Onsager's bound for 69 ions in a round harmonic trap

69 classical point ions move in three dimensions: 30 of kind A (charge q = 3, stiffness s = 1), 8 of kind B (charge q = 3, stiffness s = 4), 6 of kind C (charge q = 1, stiffness s = 6) and 25 of kind D (charge q = 1, stiffness s = 8). A pair at distance r has the energy qq′/r, and the trap gives each particle qsρ²/2, where ρ is its distance from the centre. Enclose the lowest energy E₀.

Bounds are rounded outwards (lower ones down, upper ones up). Percentage gaps come from the printed bounds.

Onsager's idea is to smear each charge over a ball of radius a. By Newton's theorem that can only lower the repulsions, and it adds the self-energy 3q²/(5a). The result is a charged fluid, whose energy is convex in its density, so it can't lie below the fluid's equilibrium.

The fluid. A layer that encloses the charge y balances at ρ³ = y/s, and adds (3/2)(sy²)^(1/3) per unit charge, whose integral is 0.9(sy⁵)^(1/3). Stiffer kinds lie inside, with empty gaps between them.
kind | y | ρ | energy
D | 0 to 25 | 0 to 1.462 | 384.7
C | 25 to 31 | 1.609 to 1.729 | 150.7
B | 31 to 55 | 1.979 to 2.396 | 699.4
A | 55 to 145 | 3.803 to 5.254 | 2885.9
The total is 4120.7.

Smearing also raises a particle's trap energy by (3/10)qsa². The two costs are least at a³ = q/s, when the ball has the fluid's density, and then total 0.9q²/a. The table uses the unrounded a.
kind | a | cost each | cost in all
A | 1.4422 | 5.61623 | 168.5
B | 0.9086 | 8.9152 | 71.3
C | 0.5503 | 1.63541 | 9.8
D | 0.5 | 1.8 | 45.0
Subtracting 294.6 gives E₀ ≥ 3826.1.

The best of 300 numerical descents gives 3826.1 ≤ E₀ ≤ 3859.3. Its particles lie at these ρ:
kind | fluid | crystal | 2a | median distance to the nearest particle of any kind
A | 3.80–5.25 | 30 at 4.46–4.53 | 2.88 | 2.82
B | 1.98–2.40 | 8 at 2.06–2.07 | 1.82 | 1.24
C | 1.61–1.73 | 6 at 1.71–1.74 | 1.10 | 0.93
D | 0.00–1.46 | 3 at 0.47–0.52, 22 at 0.86–1.33 | 1.00 | 0.82

Overlapping balls account for 0.4% of the gap (uncertified, from unrounded values): 5 AA pairs within 2.88, the closest at 2.84 (under 0.1%); 30 BD pairs within 1.41, the closest at 1.18 (0.1%); 20 CD pairs within 1.05, the closest at 0.89 (under 0.1%) and 70 DD pairs within 1.00, the closest at 0.77 (0.3%). The rest is the smeared crystal's energy above the fluid's. Relative to the correlation energy, 261.4, by which the crystal undercuts the 4120.7 of the fluid, the gap is 13%. Other shapes, each at its best size, do no better:
smearing | lower bound | gap
hollow spheres | 3811.4 | 18%
Gaussian clouds | 3816.1 | 17%
balls of one radius, 0.96 | 3770.9 | 34%

By the virial theorem the trap holds a third of E₀, so in any ground state its energy is between 1275.3 and 1286.5.